Blume–Emery–Griffiths model on the square-octagon lattice, with J₁, J₂, K₁ and D

The infinite square-octagon lattice consists of the integer points (x, y) with exactly one coordinate divisible by 3, with metric R² = x² + y². Each site has a spin S = 0 or ±1, and H = Σ J SᵢSⱼ + Σ K Sᵢ²Sⱼ² + Σ D Sᵢ², counting each pair once, with couplings labelled by symmetry class.

class | R² | example | pairs per site
1 | 1 | (1,0) to (2,0) | 1/2
2 | 2 | (1,0) to (0,1) | 1

Bound the ground-state energy per site, E₀, for (J₁, J₂, K₁, D) = (3, 1, 2, 2), (−4, −2, 1, 1), (3, 1, 2, 1) and (−4, 2, 1, 1).

With spatial averages Q = ⟨S²⟩, C = ⟨SᵢSⱼ⟩ and X = ⟨Sᵢ²Sⱼ²⟩, the energy per site is E = (1/2)J₁C₁ + J₂C₂ + (1/2)K₁X₁ + DQ. An inequality that holds in every state of a small cluster can be averaged over all the cluster's symmetry images. That makes it a linear constraint on these moments in any configuration, periodic or not. Below, a, b, c, … are the values on a cluster's sites, in order, and brackets give the classes of their pairs. Each step adds a constraint that the last optimum violates, and minimizes E again. The steps were picked from a wider search, with the final certificate known.

For (3, 1, 2, 2), E = 2Q + (3/2)C₁ + C₂ + X₁. Term by term, E ≥ −5/2 at the moments (Q, C₁, C₂, X₁) = (0, −1, −1, 0).
On the pair a (1,0), b (2,0) [in class 1], ab + a²b² ≥ 0 in all 3² states, so L₁ = C₁ + X₁ ≥ 0. It was −1 at the last optimum; now linear programming gives E ≥ −3/2 at (0, −1, −1, 1).
On (1,0), (0,1) [in class 2], a² + b² + 2ab ≥ 0 in all 3² states, so L₂ = Q + C₂ ≥ 0. It was −1; now E ≥ −1/2 at (0, −1, 0, 1).
On the sites of L₁, a² + b² − 2a²b² ≥ 0 in all 3² states, so L₃ = Q − X₁ ≥ 0. It was −1; now E ≥ 0 at (0, 0, 0, 0).
The certificate is E = (3/2)L₁ + L₂ + (1/2)L₃ + (1/2)Q, in which no term is negative. From above, a search of periodic cells suggests S = 0 everywhere. Per cell SᵢSⱼ sums to 0 over 2 and 0 over 4 pairs, which matches the optimum, so E₀ = 0.
Relative to the ordering energy (a uniformly random configuration’s energy minus this one’s), 16/9, the gap went 141%, 84%, 28%, 0, and dropping one constraint reopens it to 84% (L₁), 56% (L₂) or 28% (L₃). For general couplings the multipliers are J₁/2 on L₁, J₂ on L₂, (J₁ − K₁)/2 on L₃ and (K₁ + 2D − J₁ − 2J₂)/2 on Q. Varying D alone, the proof holds for D ≥ 3/2. Below 3/2 the structure is beaten by S = −1 where 3x + y ≡ 0, 1, 5 mod 6; otherwise S = +1 (8-site cell), with moments (1, −1, −1, 1).

For (−4, −2, 1, 1), E = Q − 2C₁ − 2C₂ + (1/2)X₁. With L₁ to L₃, E ≥ −4 at (0, 1, 1, 0).
On the sites of L₁, the integer N = a−b has ⟨N⟩ = 0 and ⟨N²⟩ = 2Q − 2C₁, so N(N−1) ≥ 0 gives L₄ = Q − C₁ ≥ 0. It was −1; now E ≥ −3 at (1, 1, 1, 0).
On the sites of L₁, −ab + a²b² ≥ 0 in all 3² states, so L₅ = −C₁ + X₁ ≥ 0. It was −1; now E ≥ −5/2 at (1, 1, 1, 1).
The certificate is E + 5/2 = L₄ + (1/2)L₅ + (1/2)(1 − C₁) + 2(1 − C₂). Take S = −1 everywhere. Per cell SᵢSⱼ sums to 2 over 2 and 4 over 4 pairs, which matches the optimum, so E₀ = −5/2.
Relative to the ordering energy, 8/9 + 5/2 = 61/18, the gap went 44%, 15%, 0, and dropping one constraint reopens it to 15% (L₅). Dropping just L₄ costs nothing. As Q = 1 + L₄ − (1 − C₁), and Q ≤ 1 always, any configuration within ε of E₀ has 1 − 2ε ≤ Q ≤ 1.

For (3, 1, 2, 1), E = Q + (3/2)C₁ + C₂ + X₁. With L₁ to L₅, E ≥ −1/2 at (1, −1, −1, 1).
The certificate is E + 1/2 = L₁ + L₂ + (1/2)(1 + C₁). Take S = −1 where 3x + y ≡ 0, 1, 5 mod 6; otherwise S = +1 (8-site cell). Per cell SᵢSⱼ sums to −4 over 4 and −8 over 8 pairs, which matches the optimum, so E₀ = −1/2.
Relative to the ordering energy, 10/9 + 1/2 = 29/18, dropping one constraint reopens the gap to 62% (L₁) or 31% (L₂). For general couplings the multipliers are (K₁ + 2D − 2J₂)/2 on L₁, J₂ on L₂, D − J₂ on L₃ and (J₁ + 2J₂ − K₁ − 2D)/2 on (1 + C₁). Varying K₁ alone, the proof holds for 0 ≤ K₁ ≤ 3. Above 3 the structure is beaten by S = 0 everywhere, with moments (0, 0, 0, 0).

For (−4, 2, 1, 1), E = Q − 2C₁ + 2C₂ + (1/2)X₁. With L₁ to L₅, E ≥ −5/2 at (1, 1, −1, 1).
The certificate is E + 5/2 = L₂ + (1/2)L₅ + (3/2)(1 − C₁) + (1 + C₂). Take S = −1 where x ≡ 1, 2 mod 3; otherwise S = +1 (4-site cell). Per cell SᵢSⱼ sums to 2 over 2 and −4 over 4 pairs, which matches the optimum, so E₀ = −5/2.
Relative to the ordering energy, 8/9 + 5/2 = 61/18, dropping one constraint reopens the gap to 15% (L₅). Dropping just L₂ costs nothing. For general couplings the multipliers are D on L₂, K₁/2 on L₅, (−J₁ − K₁)/2 on (1 − C₁) and J₂ − D on (1 + C₂). Varying D alone, the proof holds for 0 ≤ D ≤ 2.

The searches whose results were kept took 0.2 s.